The order of the low levels of LiHe³⁺ at R = 3 bohr

Two electrons move in the continuum around fixed nuclei: Li and He are a distance R apart, where R = 3. In atomic units Ĥ = h₁ + h₂ + 1/r₁₂, with h = −∇²/2 − 3/r_Li − 2/r_He. Energies omit the nuclear repulsion, 6/3 = 2. The point group is C∞v, of whose rotations about the z axis only multiples of 45° are used to sort the states. Levels are numbered 1¹Σ⁺, 2¹Σ⁺, … in each sector. How much of their order can be proved?

Bounds are rounded outwards (lower ones down, upper ones up). Gaps come from the printed numbers.

The states of h below −0.562 are counted by the eigenvalues above 1 of its Birman–Schwinger kernel. Expanding that in 1300 Sturmians, with a bound on the rest, shows that eigenvalue number 32 is at most 0.981, so there are only 31: 11×σ + 6×π + 3×δ + φ. Gaussian orbitals |i⟩ approximate those, and 8×σ + 4×π + δ more allow for correlation. Bounds on their residuals prove h ≥ Σ eᵢ|i⟩⟨i| − 0.562(1 − P), where P projects on all 49. These are the main ones used below, with their radius about the centre of charge, their mean inverse distance from each kind of centre (which shows where they sit) and their e:

orbital | √⟨r²⟩ | ⟨1/r_Li⟩ | ⟨1/r_He⟩ | e
1σ | 1.32 | 3.00 | 0.33 | −5.172
2σ | 1.91 | 0.35 | 1.96 | −3.022
3σ | 1.57 | 0.76 | 0.62 | −1.940
1π | 1.98 | 0.74 | 0.36 | −1.782
4σ | 2.6 | 0.78 | 0.26 | −1.627
2π | 2.6 | 0.42 | 0.55 | −1.338
5σ | 3.4 | 0.29 | 0.54 | −1.209
1δ | 3.1 | 0.38 | 0.31 | −1.045
7σ | 3.8 | 0.36 | 0.37 | −0.956

Without repulsion a configuration has its bare energy, the sum of its e. A state with an electron outside P is only known to lie above −5.172 − 0.562 = −5.734, a ceiling on every bound from these orbitals. Bazley's projection restores part of the repulsion: by Cauchy–Schwarz, 1/r₁₂ is at least the operator that is (Q r₁₂ Q)⁻¹ on a set Q of configurations and 0 elsewhere, so that replacement lowers every level. Here Q holds all 2401 products, and the true Ĥ in the same space gives upper bounds (27 s). Each gap is relative to the level's distance below the one-electron ion at −5.168.

level | leading configuration (uncertified) | its bare energy | lower | upper | gap
1¹Σ⁺ | (1σ)² 96% | −5.172 − 5.172 = −10.344 | −8.730 | −8.611 | 3.5%
1³Σ⁺ | 1σ 2σ over 99% | −5.172 − 3.022 = −8.194 | −7.849 | −7.840 | 0.34%
2¹Σ⁺ | 1σ 2σ 99% | −5.172 − 3.022 = −8.194 | −7.846 | −7.837 | 0.34%
2³Σ⁺ | 1σ 3σ 93% | −5.172 − 1.940 = −7.112 | −6.531 | −6.521 | 0.74%
3¹Σ⁺ | 1σ 3σ 89% | −5.172 − 1.940 = −7.112 | −6.464 | −6.441 | 1.8%
1³Π | 1σ 1π 81% | −5.172 − 1.782 = −6.954 | −6.383 | −6.375 | 0.66%
1¹Π | 1σ 1π 71% | −5.172 − 1.782 = −6.954 | −6.361 | −6.349 | 1.0%
3³Σ⁺ | 1σ 4σ 85% | −5.172 − 1.627 = −6.799 | −6.225 | −6.215 | 0.96%
4¹Σ⁺ | 1σ 4σ 59% | −5.172 − 1.627 = −6.799 | −6.181 | −6.166 | 1.5%
4³Σ⁺ | 1σ 5σ 88% | −5.172 − 1.209 = −6.381 | −6.115 | −6.108 | 0.74%
2³Π | 1σ 2π 77% | −5.172 − 1.338 = −6.510 | −6.110 | −6.097 | 1.4%
5¹Σ⁺ | 1σ 5σ 62% | −5.172 − 1.209 = −6.381 | −6.102 | −6.090 | 1.3%
2¹Π | 1σ 2π 67% | −5.172 − 1.338 = −6.510 | −6.086 | −6.068 | 2.0%
1³Δ | 1σ 1δ 89% | −5.172 − 1.045 = −6.217 | −5.882 | −5.871 | 1.6%
1¹Δ | 1σ 1δ 89% | −5.172 − 1.045 = −6.217 | −5.881 | −5.871 | 1.4%
5³Σ⁺ | 1σ 7σ 71% | −5.172 − 0.956 = −6.128 | −5.833 | −5.822 | 1.7%

The same calculation puts every other level at −5.812 or above, so exactly 5·1 + 3·2 + 5·3 + 3·6 = 44 states lie lower, counting each level's spin and spatial degeneracy. The proved order is 1¹Σ⁺ < {1³Σ⁺, 2¹Σ⁺} < 2³Σ⁺ < 3¹Σ⁺ < 1³Π < 1¹Π < 3³Σ⁺ < 4¹Σ⁺ < {4³Σ⁺, 2³Π, 5¹Σ⁺} < 2¹Π < {1³Δ, 1¹Δ} < 5³Σ⁺, with chains of overlapping enclosures in braces. Within braces, 4³Σ⁺ lies below 5¹Σ⁺. Repulsion puts 5¹Σ⁺ below 2¹Π, although 1σ 5σ starts 0.129 above 1σ 2π.

Separate Temple–Lehmann bounds with correlated Gaussians narrow 1¹Σ⁺ to [−8.619183, −8.6191686], 1³Σ⁺ to [−7.8409315, −7.8408830], 2¹Σ⁺ to [−7.838014, −7.837983], 2³Σ⁺ to [−6.52288, −6.52194], 1³Π to [−6.376179, −6.375562], 1¹Π to [−6.351188, −6.350578], 3³Σ⁺ to [−6.2181, −6.2161] and 4³Σ⁺ to [−6.1114, −6.1088]. That sharpens the order to 1¹Σ⁺ < 1³Σ⁺ < 2¹Σ⁺ < 2³Σ⁺ < 3¹Σ⁺ < 1³Π < 1¹Π < 3³Σ⁺ < 4¹Σ⁺ < {4³Σ⁺, 2³Π, 5¹Σ⁺} < 2¹Π < {1³Δ, 1¹Δ} < 5³Σ⁺. Within braces, 4³Σ⁺ lies below 5¹Σ⁺.

Where one configuration makes up at least half of both a triplet and a singlet of the same symmetry, the best of these enclosures test Hund's rule. The means are those of the pure configuration in each spin:

configuration | levels | ⟨r₁₂⟩ | ⟨1/r₁₂⟩ | singlet − triplet | lower level
1σ 2σ | 1³Σ⁺, 2¹Σ⁺ | 3.00, 3.00 | 0.351, 0.354 | [0.0028690, 0.0029485] | triplet
1σ 3σ | 2³Σ⁺, 3¹Σ⁺ | 1.92, 1.85 | 0.635, 0.759 | [0.05794, 0.08188] | triplet
1σ 1π | 1³Π, 1¹Π | 1.83, 1.74 | 0.667, 0.765 | [0.024374, 0.025601] | triplet
1σ 4σ | 3³Σ⁺, 4¹Σ⁺ | 1.89, 1.84 | 0.633, 0.761 | [0.0351, 0.0521] | triplet
1σ 5σ | 4³Σ⁺, 5¹Σ⁺ | 4.05, 4.05 | 0.280, 0.286 | [0.0068, 0.0214] | triplet
1σ 2π | 2³Π, 2¹Π | 3.05, 3.03 | 0.398, 0.422 | [0.011, 0.042] | triplet
1σ 1δ | 1³Δ, 1¹Δ | 3.06, 3.06 | 0.378, 0.380 | [−0.010, 0.011] | undecided